Temple and Schur bounds for Fe₄ as a sulfide-bridged cubane

All 4 sites are Fe²⁺ (s = 2). H = Σ J Sᵢ·Sⱼ over 6 bonds (model values, cm⁻¹):
J = 150 on 1–4, 2–4, 3–4
J = 60 on 1–3
J = 50 on 1–2
J = 45 on 2–3
Bound E(S), the lowest energy of total spin S, and find the ground state's spin.

Bounds are rounded outwards (lower ones down, upper ones up), and the squared elements w and the terms of Schur's sum are rounded up. Errors and differences come from the printed numbers.

With S(…) summing spins, H is H₀ = 60 S₁·S₃ + 45 S(1,3)·S₂ + 150 S(1,2,3)·S₄ plus V = 5 S₁·S₂. If S(1,3) and S(1,2,3) have spins a and b, H₀ has Kambe's levels ε = 7.5 a(a+1) − 52.5 b(b+1) + 75 S(S+1) − 945. Also 5 S₁·S₂ ≥ −5×2×(2 + 1) = −30.

By Weyl, a sector's nth level is at least its nth ε − 30; ρ is this bound for n = 2. Its first Kambe state has ⟨H⟩ = η ≥ E, where each bond of V adds J × projection factors × the dot product of the groups it joins. V's squared elements w to other states follow from 6j symbols, and only nonzero ones are listed. Temple gives E ≥ η − Σw/(ρ − η) if η < ρ. The Schur complement gives E ≥ L if L < ρ and Σ w/(ε − 30 − L) ≤ η − L.

S = 3, 17 multiplets: (a, b) = (3, 5) at ε = −1530, (4, 5) at −1470, (2, 4) at −1050, (3, 4) at −1005, …
  η = −1530 + 5×(1/2)×6 = −1515, and ρ = −1500.
  To (4, 5) at −1470: w = 5²×3 = 75
  Temple: E ≥ −1515 − 75/15 ≥ −1520.00.
  Schur: L = −1518.96 works, as 75/18.96 ≤ 3.956 ≤ 3.96.

S = 2, 16 multiplets: (a, b) = (2, 4) at ε = −1500, (3, 4) at −1455, (4, 4) at −1395, (1, 3) at −1110, …
  η = −1500 + 5×(1/2)×4 = −1490, and ρ = −1485.
  To (3, 4) at −1455: w = 5²×40/7 < 142.9
  Temple: E ≥ −1490 − 142.9/5 ≥ −1518.58.
  Schur: L = −1499.72 works, as 142.9/14.72 ≤ 9.708 ≤ 9.72.

S = 4, 15 multiplets: (a, b) = (4, 6) at ε = −1500, (3, 5) at −930, (4, 5) at −870, (2, 4) at −450, …
  η = −1500 + 5×(1/2)×8 = −1480, and ρ = −960.
  Every w vanishes, so E = η.

Diagonalization certifies −1516.45752 ≤ E(3) ≤ −1516.45751. Errors from that upper end, relative to η − E ≈ −1515 + 1516.45751 = 1.45751, with Schur and Ritz keeping the lowest Kambe states exactly:
  Weyl: ≥ −1560 (2987%)
  Temple: ≥ −1520.00 (243%)
  1 state: ≥ −1518.96 (172%), ≤ −1515 (100%)
  2 states: ≥ −1516.45752 (<0.01%), ≤ −1516.45751 (<0.01%)
Second-order perturbation theory, −1515 − 75/60 ≈ −1516.25, is too high by 14% of η − E.

For other spins Weyl gives E(1) ≥ −1440 from (1, 3), E(0) ≥ −1290 from (0, 2), E(5) ≥ −780 from (4, 6), and no less for the rest. So S = 3 is lowest, by between −1499.72 + 1516.45751 = 16.73751 and −1490 + 1516.45752 = 26.45752 cm⁻¹.